Driven two-mode Jaynes–Cummings model with a Kerr term: fifth level of a sector

A doublet (σz = ±1, σ₊ = σ₋† = |↑⟩⟨↓|) couples to untruncated oscillators a and b. In units of a's quantum,
H = a†a + 2b†b + 1.5σz + 0.2a†²a² + 0.25(abσ₊ + a†b†σ₋) + 0.5(σ₊ + σ₋).
Enclose the fifth-lowest eigenvalue E among the states that H connects to |0,0,↓⟩ (no quanta in a, none in b).

Bounds are rounded outwards (lower ones down, upper ones up). Gaps and percentage errors come from the printed numbers.

abσ₊ annihilates |0,0,↓⟩, and σ₊ and a†b†σ₋ alternately generate |0,0,↓⟩, |0,0,↑⟩, |1,1,↓⟩, |1,1,↑⟩, |2,2,↓⟩, …. In this chain d(n) = ⟨n|H|n⟩ and β(n) = ⟨n−1|H|n⟩², counting sites from 0.
|j,j,↓⟩: d(2j) = j + 2j − 1.5 + 0.2j(j−1) = 0.2j² + 2.8j − 1.5, β(2j) = 0.0625j².
|j,j,↑⟩: d(2j+1) = j + 2j + 1.5 + 0.2j(j−1) = 0.2j² + 2.8j + 1.5, β(2j+1) = 0.25.
Thus d = −1.5, 1.5, 1.5, 4.5, 4.9, 7.9, 8.7, 11.7, … and β = 0, 0.25, 0.0625, 0.25, 0.25, 0.25, 0.5625, 0.25, ….

For any weight q > 0, a link can lower the energy by at most qψ(n)² + (β/q)ψ(n−1)², by a completed square. So H ≥ diag R, with R(n) = d(n) − q(n) − β(n+1)/q(n+1) and q(0) = 0. For the tail, q(2j) = j and q(2j+1) = 2.5 give
R(2j) = 0.2j² + 2.8j − 1.5 − j − 0.1 = 0.2j² + 1.8j − 1.6,
R(2j+1) = 0.2j² + 2.8j + 1.5 − 2.5 − 0.0625(j+1) = 0.2j² + 2.7375j − 1.0625.
Beyond site 7, R(n) ≥ R(8) = 8.8 ≥ x = 5.197, so there the pivots of H − x, eliminated inwards by p(n) = d(n) − x − β(n+1)/p(n+1), are at least q(n). From q(8) = 4, rounding down:
p(7): 6.503 − 1/4 → 6.253
p(6): 3.503 − 0.25/6.253 → 3.463
p(5): 2.703 − 0.5625/3.463 → 2.54
p(4): −0.297 − 0.25/2.54 → −0.396
p(3): −0.697 + 0.25/0.396 → −0.066
p(2): −3.697 + 0.25/0.066 → 0.09
p(1): −3.697 − 0.0625/0.09 → −4.392
p(0): −6.697 + 0.25/4.392 → −6.641
With four negative pivots, Sylvester's law of inertia allows at most four levels below x, so E ≥ 5.197.

Cutting the chain after site 7 can only raise each level (Ritz). At x = 5.199, rounding up:
p(7): 6.501 → 6.501
p(6): 3.501 − 0.25/6.501 → 3.463
p(5): 2.701 − 0.5625/3.463 → 2.539
p(4): −0.299 − 0.25/2.539 → −0.397
p(3): −0.699 + 0.25/0.397 → −0.069
p(2): −3.699 + 0.25/0.069 → −0.075
p(1): −3.699 + 0.0625/0.075 → −2.865
p(0): −6.699 + 0.25/2.865 → −6.611
Five are negative, so E < 5.199.

Likewise, with more digits and enough sites to converge, for levels 1 to 6:
level | uncoupled | lower | upper
1 | −1.5 | −1.5817 | −1.5816
2 | 1.5 | 1.2423 | 1.2424
3 | 1.5 | 1.7556 | 1.7557
4 | 4.5 | 4.1979 | 4.1980
5 | 4.9 | 5.1981 | 5.1982
6 | 7.9 | 7.5033 | 7.5034
Levels 2 and 3 stay at least 0.513 apart.

Levels 4 to 6 have the mean spacing D ≈ 1.65. Each row is a separate certificate, whose pivots keep more digits than the worked ones.
last site kept | lower (pivots) | upper (chain cut there) | gap/D | time
4 | 5.197 | 5.261 | 0.039 | 3 ms
5 | 5.1976 | 5.2018 | 0.0025 | 5 ms
6 | 5.19812 | 5.19824 | 7.3e-5 | 4 ms
7 | 5.1981961 | 5.1981978 | 1.0e-6 | 4 ms
8 | 5.198196929 | 5.198196941 | 7.3e-9 | 5 ms

The uncertified eigenvector's largest weights are 59.5% on |2,2,↓⟩, 37.4% on |1,1,↑⟩ and 2.3% on |2,2,↑⟩, with ⟨a†a⟩ ≈ 1.62, ⟨b†b⟩ ≈ 1.62 and ⟨σz⟩ ≈ −0.205. Second-order perturbation theory about site 4 gives 4.9 + 0.25/0.4 − 0.25/3 ≈ 5.442, which is too high by 15% of D.